12 repelling beads joined by 18 springs

Classical beads a to l move in a plane. Each of the springs ab, ad, af, bc, cd, cg, cj, de, ef, fg, fj, gh, gl, hi, hk, ij, jk, kl has the energy r²/2, and each of the 66 pairs of beads adds 1/r², r being their distance. Springs can cross. Enclose the lowest energy E₀.

Bounds are rounded outwards (lower ones down, upper ones up), the best c down, and energies in other dimensions up. Unless stated otherwise, gaps come from the printed bounds.

For any w > 0, 1/r² ≥ m(w) − wr²/2 with m = √(2w), and equality at w = 2/r⁴. Giving each pair a weight w leaves Σ m(w) plus a quadratic form in the positions, with the matrix Ω = L − L(w), where L is the springs' graph Laplacian and L(w) that of the weights. So Ω ⪰ 0 proves E₀ ≥ Σ m(w).

Equal weights. The degrees are 3, 2, 4, 3, 2, 4, 4, 3, 2, 4, 3, 2, and det(λ − L) = λ(λ − 3)⁵(λ² − 7λ + 4)(λ² − 7λ + 8)². Its lowest nonzero root, 0.6277, must cover the eigenvalue 12w of L(w), so w = 0.0523 (rounded down) and E₀ ≥ 21.34.

Paths. There are 18, 30, 18 pairs at graph distances D = 1, 2, 3. Try w = c/D⁴. By Cauchy–Schwarz a pair's r² is at most D times the sum of r² along a shortest path, so it loads each spring there by c/D³, shared equally among such paths. The loads, divided by c, are
cg cj fg fj: 1 + 5/8 + 4/27 = 1.7731
af cd gh jk: 1 + 4/8 + (13/3)/27 = 1.6605
bc ef gl ij: 1 + 3/8 + (13/3)/27 = 1.5355
ab de hi kl: 1 + 2/8 + (2/3)/27 = 1.2747
ad hk: 1 + 2/8 + (1/3)/27 = 1.2623
Loads up to 1 keep Ω ⪰ 0, so c ≈ 0.5640. The unrounded c gives m ≈ 1.0620, 0.2655, 0.1180 and E₀ ≥ 29.20. Testing Ω directly allows c = 0.6495, for 31.34.

Free weights. E is convex in the Gram matrix of the beads, so its minimum in 11 dimensions is easy to find, and its unrounded distances give the best w, here rounded down.
pairs | D | r | w | m | r in 2D
ab de hi kl | 1 | 1.304 | 0.692 | 1.1764 | 1.21
ad hk | 1 | 1.276 | 0.754 | 1.2280 | 1.06
af cd gh jk | 1 | 1.481 | 0.416 | 0.9121 | 1.78
bc ef gl ij | 1 | 1.390 | 0.535 | 1.0344 | 1.37
cg cj fg fj | 1 | 1.483 | 0.412 | 0.9077 | 1.22–1.71
ac df gk hj | 2 | 1.654 | 0.267 | 0.7308 | 1.37
ae bd hl ik | 2 | 1.822 | 0.181 | 0.6017 | 2.22
ag aj ch ck dg dj fh fk | 2 | 2.442 | 0.0562 | 0.3353 | 2.59–2.82
bf ce gi jl | 2 | 2.268 | 0.0756 | 0.3888 | 2.41
bg bj ci cl eg ej fi fl | 2 | 2.552 | 0.0471 | 0.3069 | 2.35–3.07
cf gj | 2 | 1.528 | 0.366 | 0.8556 | 1.20
ah ak dh dk | 3 | 3.560 | 0.0124 | 0.1575 | 3.96–4.10
ai al bh bk di dl eh ek | 3 | 3.550 | 0.0125 | 0.1581 | 3.65–4.10
be il | 3 | 2.855 | 0.0301 | 0.2454 | 3.28
bi bl ei el | 3 | 3.558 | 0.0124 | 0.1575 | 3.00–4.44
Ω has the diagonal 0.528, 0.342, 1.31, 0.528, 0.342, 1.31, 1.31, 0.528, 0.342, 1.31, 0.528, 0.342, and exact elimination finds only the positive pivots 0.528, 0.163, 0.587, 0.147, 0.006, 0.01, 0.483, 0.138, 0.006, 0.009, 0.005. So E₀ ≥ 35.32. Weights of 14 digits (0.01 s) give 35.35, and with the best of 150 descents in 2D,
35.35 ≤ E₀ ≤ 37.02.

Relative to the upper bound, the gap is 42% with equal weights, 21% with paths, 15% with the best c and 4.5% with free weights. The relaxed optimum spans 5 dimensions (numerically), with Σx² = 21.5, 4.89, 4.89, 1.17, 1.17 along its principal axes. The trial has Σx² = 26.2, 13.3. Of the gap, from unrounded values, 4.2% is the quadratic form Ω, and the tangents lose 95.8%, led by the rows of af (14.6%), cg (13.0%) and cf (12.7%). The best energies found in 1D (58.16) and in 3D (35.46) obey the same bound.